Classical Heisenberg spins on the trillium lattice, with J₁, J₂, J₃, J₄ and J₅

The infinite trillium lattice has sites (2,1,−1), (0,0,0), (−1,2,1), (1,−1,2), repeated with periods (4,0,0), (0,4,0) and (0,0,4), with metric R² = x² + y² + z². Each site has a classical unit vector S in three dimensions, and H = Σ J Sᵢ·Sⱼ, counting each pair once, with couplings labelled by symmetry class.

class | R² | example | pairs per site
1 | 6 | (2,1,−1) to (0,0,0) | 3
2 | 14 | (0,0,0) to (3,2,1) | 6
3 | 16 | (0,0,0) to (4,0,0) | 3
4 | 22 | (0,0,0) to (−3,3,2) | 3
5 | 30 | (0,0,0) to (−5,2,1) | 6

Bound the ground-state energy per site, E₀, for (J₁, J₂, J₃, J₄, J₅) = (3, 1, 1, 1, 1), (8, 1, 6, 6, −1), (−4, 2, 1, 1, 1) and (6, 3, −4, −5, 1).

Decimal bounds are rounded outwards (lower ones down, upper ones up). The field that saturates the spins is rounded up, and gaps come from the printed bounds.

The Luttinger–Tisza method relaxes |S| = 1 on every site to ⟨|S|²⟩ = 1 on average. The energy is then a quadratic form in Fourier modes, so E₀ ≥ min λ(k), where λ is the lowest eigenvalue of Λ = ½ Σ J e^(ik·r), summed over the separations r from one sublattice to another. Here k·r = ux + vy + wz, and the sublattices are those of (0,0,0), (1,−1,2), (2,1,−1) and (−1,2,1). The entries of Λ are too long to list.

Symmetric points of the zone, with some exact eigenvalues, are:
k₁ = (0°, 0°, 0°): 3J₃ − J₁ − 2J₂ − J₄ − 2J₅ (×3), 3J₁ + 6J₂ + 3J₃ + 3J₄ + 6J₅
k₂ = (45°, 0°, 0°)
k₃ = (45°, 45°, 0°): J₁ − 2J₂ − J₃ + J₄ − 2J₅ (×2), 2J₂ + 2J₅ − J₁ − J₃ − J₄ (×2)
k₄ = (45°, 45°, 45°): −3J₃ (×4)

For (3, 1, 1, 1, 1), in terms of each class's mean C = ⟨Sᵢ·Sⱼ⟩, the energy per site is E = 9C₁ + 6C₂ + 3C₃ + 3C₄ + 6C₅ ≥ −27. A squared sum of the spins a, b, c, … of a cluster is never negative, and averaging it over the cluster's symmetry images constrains these means. Brackets give the classes of its pairs. Elaborate squares can do better than simple ones, but are listed only where they match the best bound from λ.
On the triangle a (4,0,0), b (−1,−2,1), c (1,3,2) [ac in class 4; ab, bc in 5], ⟨|a + 2b + c|²⟩ = 6 + 2C₄ + 8C₅, so L₁ = 3 + C₄ + 4C₅ ≥ 0.
On the 6-site cluster a (2,1,−1), b (0,0,0), c (4,0,0), d (−1,−2,1), e (−1,2,1), f (1,−1,2) [ab, ac, bd, be, bf, df in 1; ae, af, cf, ef in 2; bc, de in 3; ad in 4; cd, ce in 5], ⟨|a + b + c + d + e + f|²⟩ = 6 + 12C₁ + 8C₂ + 4C₃ + 2C₄ + 4C₅, so L₂ = 3 + 6C₁ + 4C₂ + 2C₃ + C₄ + 2C₅ ≥ 0.
On a (1,3,−2), b (2,5,−1), c (0,0,0), d (4,0,0), e (−1,2,1) [ab, ce in 1; ac, ae in 2; cd in 3; ad, be in 4; bc, bd, de in 5], ⟨|a + 2b + c + d + e|²⟩ = 8 + 6C₁ + 4C₂ + 2C₃ + 6C₄ + 10C₅, so L₃ = 4 + 3C₁ + 2C₂ + C₃ + 3C₄ + 5C₅ ≥ 0. So E + 13/2 = (1/4)L₁ + (5/4)L₂ + (1/2)L₃ ≥ 0.
In floating point, λ = −5, −1.8284, −1, −3 at the symmetric points. The least found is −6.1265, at k = (14°, 0°, 0°). A grid of N steps along each reciprocal period misses at most B(2π/N)²/8, where B sums bounds on Λ's second derivatives in those phases. With B = 27, the grids N = 8, 64, 8192 (refined only where needed, in interval arithmetic) have the least λ = −6.0755, −6.12645, −6.12647, and so prove E₀ ≥ −8.2, −6.159, −6.1265, in 3 s.
Coplanar spins at azimuth k·r + φ on the site at r (one φ for each sublattice), with k = (14°, 0°, 0°), φ = (0°, 90°, 180°, −90°), all at polar angle 90° (as whenever none is given), have C = (−0.455597, −0.151913, 0.853064, 0.151771, −0.688187) and E ≤ −6.1264. So −6.1265 ≤ E₀ ≤ −6.1264. Relative to the size of the upper bound, the gaps were 341% (bonds), 6.1% (squares) and 0.0016% (Luttinger–Tisza, all from the grid and rounding). The lower bound used only ⟨|S|²⟩ = 1, so it holds for every mode. The uniform mode has eigenvalue 27, so at magnetization M, E ≥ −6.1265 + 33.1265M², and a field h ≥ 66.26, which adds −hM, saturates the spins.

For (8, 1, 6, 6, −1), E = 24C₁ + 6C₂ + 18C₃ + 18C₄ − 6C₅ ≥ −72.
On a (−2,1,−1), b (0,0,0), c (0,4,0), d (3,2,1), e (−2,1,3) [ab in 1; ac, bd, be, cd in 2; ae, bc in 3; ce in 4; ad, de in 5], L₄ = ⟨|a + b + c − d + e|²⟩ = 5 + 2C₁ + 4C₃ + 2C₄ − 4C₅ ≥ 0.
On a (1,−1,−2), b (1,3,−2), c (2,1,−1), d (0,0,0), e (4,0,0) [ac, ad, bc, cd, ce in 1; ae, bd in 2; ab, de in 3; be in 4], L₅ = ⟨|a + b + c + d + e|²⟩ = 5 + 10C₁ + 4C₂ + 4C₃ + 2C₄ ≥ 0.
On the sites of L₁, L₆ = ⟨|a − b + c|²⟩ = 3 + 2C₄ − 4C₅ ≥ 0.
On (0,0,0), (4,0,0), (2,−3,3) [ab in 3; ac, bc in 4], L₇ = ⟨|a + b + c|²⟩ = 3 + 2C₃ + 4C₄ ≥ 0.
On the tetrahedron a (−2,1,−1), b (0,0,0), c (3,2,1), d (1,−1,2) [ab, bd in 1; bc, cd in 2; ad in 4; ac in 5], ⟨|a + b − c + d|²⟩ = 4 + 4C₁ − 4C₂ + 2C₄ − 2C₅, so L₈ = 2 + 2C₁ − 2C₂ + C₄ − C₅ ≥ 0. So E + 440/17 = (41/34)L₄ + (67/34)L₅ + (1/17)L₆ + (45/17)L₇ + (16/17)L₈ ≥ 0.
Here λ = 4, 3.1716, −20, −18 at the symmetric points. The least found is −22.1112, at k = (35.5°, 35.5°, 35.5°). With B = 273/4, the grids N = 8, 64, 8192 have the least λ = −21.9574, −22.1043, −22.11116, and so prove E₀ ≥ −27.3, −22.187, −22.1112, in 5 s. The eigenvector there would need |S|² = (1.99, 0.67, 0.67, 0.67) on the sublattices.
Coplanar spins with k = (27.2°, 45°, 45°), φ = (0°, 180°, 180°, 90°) have C = (−0.19404, 0.19404, −0.77409, −0.19404, 0.19404) and E ≤ −22.0833. So −22.1112 ≤ E₀ ≤ −22.0833. The gaps were 226% (bonds), 17% (squares) and 0.13% (Luttinger–Tisza).

For (−4, 2, 1, 1, 1), E = −12C₁ + 12C₂ + 3C₃ + 3C₄ + 6C₅ ≥ −36.
On the tetrahedron a (0,0,0), b (4,0,0), c (−1,−2,1), d (−1,2,1) [ac, ad in 1; ab, cd in 3; bc, bd in 5], ⟨|b + c + d − a|²⟩ = 4 − 4C₁ + 4C₅, so L₉ = 1 − C₁ + C₅ ≥ 0.
On the tetrahedron a (2,1,−1), b (0,0,0), c (−1,2,1), d (1,−1,2) [ab, bc, bd in 1; ac, ad, cd in 2], L₁₀ = ⟨|a − 2b + c + d|²⟩ = 7 − 12C₁ + 6C₂ ≥ 0.
On the sites of L₅, ⟨|a + b − 2c + d + e|²⟩ = 8 − 14C₁ + 4C₂ + 4C₃ + 2C₄, so L₁₁ = 4 − 7C₁ + 2C₂ + 2C₃ + C₄ ≥ 0.
On the tetrahedron a (1,−1,−2), b (0,0,0), c (4,0,0), d (−1,2,1) [ab, bd in 1; ac in 2; bc in 3; ad in 4; cd in 5], ⟨|a − b + c + d|²⟩ = 4 − 4C₁ + 2C₂ − 2C₃ + 2C₄ + 2C₅, so L₁₂ = 2 − 2C₁ + C₂ − C₃ + C₄ + C₅ ≥ 0.
On a (1,−1,−2), b (0,0,0), c (4,0,0), d (−1,−2,1), e (−1,2,1), f (1,−1,2) [ab, bd, be, bf, df in 1; ac, ad, cf, ef in 2; af, bc, de in 3; ae in 4; cd, ce in 5], ⟨|a − b + c + d + e + f|²⟩ = 6 − 6C₁ + 8C₂ + 2C₃ + 2C₄ + 4C₅, so L₁₃ = 3 − 3C₁ + 4C₂ + C₃ + C₄ + 2C₅ ≥ 0. So E + 553/52 = (15/26)L₉ + (7/52)L₁₀ + (3/13)L₁₁ + (3/26)L₁₂ + (69/26)L₁₃ ≥ 0.
Here λ = 0, −6.0711, −10, −3 at the symmetric points. The least found is −10, at k₃. With B = 267/8, the grids N = 8, 64, 8192 each have the least λ = −10, and so prove E₀ ≥ −12.6, −10.041, −10.0001, in 1 s.
Coplanar spins with k = (0°, 45°, −45°), φ = (0°, 180°, −90°, 180°) have C = (1/3, −1/3, −1/3, 1/3, −1/3) and E = −10. So −10.0001 ≤ E₀ ≤ −10. The gaps were 260% (bonds), 6.3% (squares) and 0.0010% (Luttinger–Tisza, all from the grid and rounding).

For (6, 3, −4, −5, 1), E = 18C₁ + 18C₂ − 12C₃ − 15C₄ + 6C₅ ≥ −69.
On the tetrahedron a (1,3,−2), b (0,0,0), c (4,0,0), d (2,1,3) [ab, bd, cd in 2; bc in 3; ac in 4; ad in 5], ⟨|a + b − c + d|²⟩ = 4 + 2C₂ − 2C₃ − 2C₄ + 2C₅, so L₁₄ = 2 + C₂ − C₃ − C₄ + C₅ ≥ 0.
On the tetrahedron a (0,0,0), b (3,2,1), c (1,3,2), d (2,1,3) [bc, bd, cd in 1; ab, ac, ad in 2], ⟨|a + b + c + d|²⟩ = 4 + 6C₁ + 6C₂, so L₁₅ = 2 + 3C₁ + 3C₂ ≥ 0.
On the tetrahedron a (2,1,−1), b (0,0,0), c (4,0,0), d (3,2,1) [ab, ac, ad, cd in 1; bd in 2; bc in 3], L₁₆ = ⟨|a − b + 2c + d|²⟩ = 7 + 8C₁ − 2C₂ − 4C₃ ≥ 0.
On a (1,3,−2), b (0,0,0), c (4,0,0), d (1,3,2), e (2,1,3) [de in 1; ab, bd, be, ce in 2; ad, bc in 3; ac, cd in 4; ae in 5], ⟨|a + b − 2c + d + e|²⟩ = 8 + 2C₁ + 2C₂ − 2C₃ − 8C₄ + 2C₅, so L₁₇ = 4 + C₁ + C₂ − C₃ − 4C₄ + C₅ ≥ 0.
On the tetrahedron a (1,−1,−2), b (1,3,−2), c (0,0,0), d (4,0,0) [ac in 1; ad, bc in 2; ab, cd in 3; bd in 4], ⟨|a − b − c + d|²⟩ = 4 − 2C₁ + 4C₂ − 4C₃ − 2C₄, so L₁₈ = 2 − C₁ + 2C₂ − 2C₃ − C₄ ≥ 0. So E + 65/2 = (87/25)L₁₄ + (89/25)L₁₅ + (39/50)L₁₆ + (63/25)L₁₇ + (36/25)L₁₈ ≥ 0.
Here λ = −21, −19.5563, −3, 12 at the symmetric points. The least found is −28.3703, at k = (12.5°, 12.5°, 0°). With B = 531/8, the grids N = 8, 64, 8192 have the least λ = −28.2865, −28.36904, −28.3703, and so prove E₀ ≥ −33.5, −28.450, −28.3704, in 7 s. The eigenvector there would need |S|² = (0.50, 0.50, 1.50, 1.50) on the sublattices.
Coplanar spins with k = (18.1°, 0°, 0°), φ = (0°, 90°, 180°, −90°) have C = (−0.476104, −0.101851, 0.767457, 0.272402, −0.705866) and E ≤ −27.9339. So −28.3704 ≤ E₀ ≤ −27.9339. The gaps were 147% (bonds), 16% (squares) and 1.6% (Luttinger–Tisza).